Proving Temple's hypothesis for ¹A₁, ³A₁ and ³B₂ in Li₂He⁶⁺ (isosceles triangle with apex angle 30°, R = 1 bohr)

Two electrons move in the continuum around fixed nuclei: Li(1) and Li(2) are each a distance R from He, at an angle of 30°, where R = 1. In atomic units Ĥ = h₁ + h₂ + 1/r₁₂, with h = −∇²/2 − 3/r_Li(1) − 2/r_He − 3/r_Li(2). Energies omit the nuclear repulsion, 9/0.5176 + 2·6/1 ≈ 29.39. The point group is C2v, with Li(1) at (0, 0.26, −0.24), He at (0, 0, 0.72) and Li(2) at (0, −0.26, −0.24). In each of the sectors ¹A₁ (totally symmetric), ³A₁ and ³B₂ (transforming like y), the levels are E₀ ≤ E₁ ≤ …, with each multiplet counted once. How much repulsion must a bound on E₁ keep for Temple's inequality to bound E₀?

Bounds are rounded outwards (lower ones and ρ down, upper ones up). Gaps and widths come from the printed numbers, and the gaps are rounded up.

For a normalized ψ of K symmetrized correlated Gaussians, λ = ⟨Ĥ⟩ is an upper bound and r = (Ĥ − λ)ψ is the residual. If λ < ρ ≤ E₁, then (Ĥ − E₀)(Ĥ − ρ) ≥ 0, which gives Temple's E₀ ≥ λ − ‖r‖²/(ρ − λ). Even with half its kinetic energy, h is certified to stay above −18.7. So with T the electrons' kinetic energy and any s > 0, Ĥ + c ≥ (T + s)/2 for c = 37.4 + s/2. Dividing the product by Ĥ + c discounts the residual's short wavelengths, and gives the weighted bound E₀ ≥ λ − μ(ρ + c)/(ρ − λ) for a certified μ ≥ 2⟨r|(T + s)⁻¹|r⟩. Both norms are rounded up far enough to cover the rounding of λ.

The states of h below −1.48 are counted by the eigenvalues above 1 of its Birman–Schwinger kernel. Expanding that in 1950 Sturmians, with a bound on the rest, shows that eigenvalue number 31 is at most 0.959, so there are only 30: 13×a₁ + 7×b₂ + 7×b₁ + 3×a₂. Gaussian orbitals |i⟩ approximate those, and 4×a₁ + 2×b₂ + 2×b₁ + a₂ more, marked °, allow for correlation. Bounds on their residuals prove h ≥ Σ eᵢ|i⟩⟨i| − 1.48(1 − P), where P projects on all 39. These are the main ones used below, with their radius about the centre of charge, their mean inverse distance from each kind of centre (which shows where they sit) and their e:

orbital | √⟨r²⟩ | ⟨1/r_Li(1)⟩ | ⟨1/r_He⟩ | e
1a₁ | 0.504 | 2.90 | 1.08 | −13.176
1b₂ | 0.739 | 2.18 | 0.96 | −7.532
2a₁ | 0.853 | 1.24 | 2.30 | −7.423
3a₁ | 1.3 | 1.15 | 0.74 | −4.910
4a₁ | 1.3 | 0.98 | 1.15 | −3.942
2b₂ | 1.4 | 0.93 | 0.96 | −3.784
5a₁ | 1.7 | 0.77 | 0.78 | −3.320
6a₁ | 1.7 | 0.72 | 0.77 | −3.247
3b₂ | 1.8 | 0.83 | 0.58 | −3.243
7a₁ | 2.5 | 0.60 | 0.45 | −2.533
4b₂ | 2.7 | 0.53 | 0.54 | −2.099
13a₁ | 4.1 | 0.37 | 0.30 | −1.543
8b₂° | 1.5 | 1.67 | 1.10 | −0.792
16a₁° | 1.4 | 1.79 | 1.35 | −0.402
9b₂° | 1.6 | 2.49 | 0.80 | −0.351
17a₁° | 1.7 | 1.90 | 0.81 | 0.121

Without repulsion a configuration has its bare energy, the sum of its e. A state with an electron outside P is only known to lie above −13.176 − 1.48 = −14.656, a ceiling on every bound from these orbitals. Bazley's projection restores part of the repulsion: by Cauchy–Schwarz, 1/r₁₂ is at least the operator that is (Q r₁₂ Q)⁻¹ on a set Q of configurations and 0 elsewhere, so that replacement lowers every level. A bound is set either by an eigenvalue of the matrix inside Q or by something left outside. Q starts from the lowest two configurations. Each later step adds the lowest one outside if that holds the bound down, and otherwise the one that gains most at that step. The first few give a certificate: with their bare energies D on a diagonal and a rounded matrix M ≥ Q r₁₂ Q, completing squares in D + M⁻¹ − x leaves as many negative ones as there are eigenvalues below x. That is done with the exact M⁻¹ and shown rounded, without terms under 0.0005, and rounding M and x can leave it a little below the table's row for the same configurations. The conclusions use each table's last row, and not these short certificates. Each table also shows how far below λ the two bounds on E₀ fall with that ρ, rounded up.

¹A₁ has 17·18/2 (a₁⊗a₁) + 9·10/2 (b₂⊗b₂) + 9·10/2 (b₁⊗b₁) + 4·5/2 (a₂⊗a₂) = 253 configurations. With K = 256 (89 s), λ = −24.2207703, ‖r‖² = 0.476, s = 10, c = 42.4 and μ = 2.16×10⁻⁶.

added to Q | its bare energy | ρ set by | ρ | ρ − λ | Temple gap | weighted gap
nothing |  | 1a₁ 2a₁ | −20.599 | 3.6217703 | 0.132 | 0.0000131
(1a₁)² | −13.176 − 13.176 = −26.352 | 1a₁ 2a₁ | −20.599 | 3.6217703 | 0.132 | 0.0000131
1a₁ 2a₁ | −13.176 − 7.423 = −20.599 | Q's matrix | −19.530 | 4.6907703 | 0.102 | 0.0000106
1a₁ 5a₁ | −13.176 − 3.320 = −16.496 | Q's matrix | −19.514 | 4.7067703 | 0.102 | 0.0000106
1a₁ 16a₁° | −13.176 − 0.402 = −13.578 | Q's matrix | −19.501 | 4.7197703 | 0.101 | 0.0000105
1a₁ 6a₁ | −13.176 − 3.247 = −16.423 | Q's matrix | −19.488 | 4.7327703 | 0.101 | 0.0000105
(2a₁)² | −7.423 − 7.423 = −14.846 | Q's matrix | −19.475 | 4.7457703 | 0.101 | 0.0000105
all 253 |  | Q's matrix | −19.371 | 4.8497703 | 0.0982 | 0.0000103

Dropping the repulsion already gives ρ > λ. For the first three, with x = −19.515:

rows of M | rows of M⁻¹, to four decimals | diagonal of D + M⁻¹ − x
0.594  −0.087  −0.015 | 1.7079  0.1614  0.0316 | −5.1291
−0.087  0.953  −0.166 | 0.1614  1.0832  0.1098 | −0.0008
−0.015  −0.166  1.660 | 0.0316  0.1098  0.6137 | 3.6327

The quadratic form is about −5.129(v₁ − 0.031v₂ − 0.006v₃)² + 3.633(v₃ + 0.030v₂)² + 0.0009v₂². Outside Q nothing is below 1a₁ 3a₁ at −18.086, so E₁ ≥ −19.515, against the table's −19.514.

³A₁ has 17·16/2 (a₁⊗a₁) + 9·8/2 (b₂⊗b₂) + 9·8/2 (b₁⊗b₁) + 4·3/2 (a₂⊗a₂) = 214 configurations. With K = 256 (82 s), λ = −19.535233, ‖r‖² = 0.429, s = 10, c = 42.4 and μ = 1.09×10⁻⁵.

added to Q | its bare energy | ρ set by | ρ | ρ − λ | Temple gap | weighted gap
nothing |  | 1a₁ 3a₁ | −18.086 | 1.449233 | 0.297 | 0.000183
1a₁ 2a₁ | −13.176 − 7.423 = −20.599 | 1a₁ 3a₁ | −18.086 | 1.449233 | 0.297 | 0.000183
1a₁ 3a₁ | −13.176 − 4.910 = −18.086 | Q's matrix | −17.266 | 2.269233 | 0.190 | 0.000121
1a₁ 7a₁ | −13.176 − 2.533 = −15.709 | Q's matrix | −17.242 | 2.293233 | 0.188 | 0.000120
1a₁ 17a₁° | −13.176 + 0.121 = −13.055 | Q's matrix | −17.226 | 2.309233 | 0.186 | 0.000119
1a₁ 13a₁ | −13.176 − 1.543 = −14.719 | Q's matrix | −17.210 | 2.325233 | 0.185 | 0.000119
1b₂ 3b₂ | −7.532 − 3.243 = −10.775 | Q's matrix | −17.206 | 2.329233 | 0.185 | 0.000118
all 214 |  | Q's matrix | −17.175 | 2.360233 | 0.182 | 0.000117

Dropping the repulsion already gives ρ > λ. For the first three, with x = −17.244:

rows of M | rows of M⁻¹, to four decimals | diagonal of D + M⁻¹ − x
1.061  −0.076  −0.012 | 0.9471  0.0621  0.0134 | −2.4079
−0.076  1.228  −0.317 | 0.0621  0.8482  0.1165 | 0.0062
−0.012  −0.317  2.315 | 0.0134  0.1165  0.4480 | 1.9830

The quadratic form is about −2.408(v₁ − 0.026v₂ − 0.006v₃)² + 1.983(v₃ + 0.059v₂)² + 0.0010v₂². Outside Q nothing is below 1a₁ 4a₁ at −17.118, so E₁ ≥ −17.244, against the table's −17.242.

³B₂ has 17·9 (a₁⊗b₂) + 9·4 (b₁⊗a₂) = 189 configurations. With K = 256 (86 s), λ = −19.4098922, ‖r‖² = 0.496, s = 10, c = 42.4 and μ = 8.46×10⁻⁶.

added to Q | its bare energy | ρ set by | ρ | ρ − λ | Temple gap | weighted gap
nothing |  | 1a₁ 2b₂ | −16.960 | 2.4498922 | 0.203 | 0.0000879
1a₁ 1b₂ | −13.176 − 7.532 = −20.708 | 1a₁ 2b₂ | −16.960 | 2.4498922 | 0.203 | 0.0000879
1a₁ 2b₂ | −13.176 − 3.784 = −16.960 | 1a₁ 3b₂ | −16.419 | 2.9908922 | 0.166 | 0.0000735
1a₁ 3b₂ | −13.176 − 3.243 = −16.419 | Q's matrix | −16.267 | 3.1428922 | 0.158 | 0.0000704
1a₁ 4b₂ | −13.176 − 2.099 = −15.275 | Q's matrix | −16.245 | 3.1648922 | 0.157 | 0.0000700
1a₁ 8b₂° | −13.176 − 0.792 = −13.968 | Q's matrix | −16.222 | 3.1878922 | 0.156 | 0.0000695
1a₁ 9b₂° | −13.176 − 0.351 = −13.527 | Q's matrix | −16.217 | 3.1928922 | 0.156 | 0.0000694
all 189 |  | Q's matrix | −16.198 | 3.2118922 | 0.155 | 0.0000691

Dropping the repulsion already gives ρ > λ. For the first three, with x = −16.268:

rows of M | rows of M⁻¹, to four decimals | diagonal of D + M⁻¹ − x
0.887  −0.124  −0.131 | 1.1527  0.0913  0.0852 | −3.2873
−0.124  1.465  0.108 | 0.0913  0.6931  −0.0380 | 0.0011
−0.131  0.108  1.657 | 0.0852  −0.0380  0.6127 | 0.4617

The quadratic form is about −3.287(v₁ − 0.028v₂ − 0.026v₃)² + 0.464(v₃ − 0.077v₂)² + 0.0009v₂². Outside Q nothing is below 1a₁ 4b₂ at −15.275, so E₁ ≥ −16.268, against the table's −16.267.

Below, E₀ is enclosed by λ and the smallest gap. Separate Ritz calculations bound E₁ from above. The width of E₀'s enclosure is given relative to the ionization energy (the ion's ground energy, from a separate trial function, less this level's upper bound: −13.168 + 24.220 = 11.052 for ¹A₁, −13.168 + 19.535 = 6.367 for ³A₁, −13.168 + 19.409 = 6.241 for ³B₂).

sector | leading configurations of E₀ → E₁ (uncertified) | E₀ | width | E₁ | E₁ − E₀
¹A₁ | (1a₁)² (99%) → 1a₁ 2a₁ (98%) | [−24.2207806, −24.2207703] | 0.000093% | [−19.371, −19.290] | [4.849, 4.931]
³A₁ | 1a₁ 2a₁ (over 99%) → 1a₁ 3a₁ (98%) | [−19.535350, −19.535233] | 0.0018% | [−17.175, −17.150] | [2.360, 2.386]
³B₂ | 1a₁ 1b₂ (over 99%) → 1a₁ 2b₂ (97%) | [−19.4099613, −19.4098922] | 0.0011% | [−16.198, −16.162] | [3.211, 3.248]

The second Ritz value of ψ's Gaussians, −17.145 in ³A₁ and −16.117 in ³B₂, is above E₁ and would be a false ρ. The lowest triplet is ³A₁, as the same methods give ³B₂ ≥ −19.4099613, ³B₁ ≥ −17.900 and ³A₂ ≥ −15.733.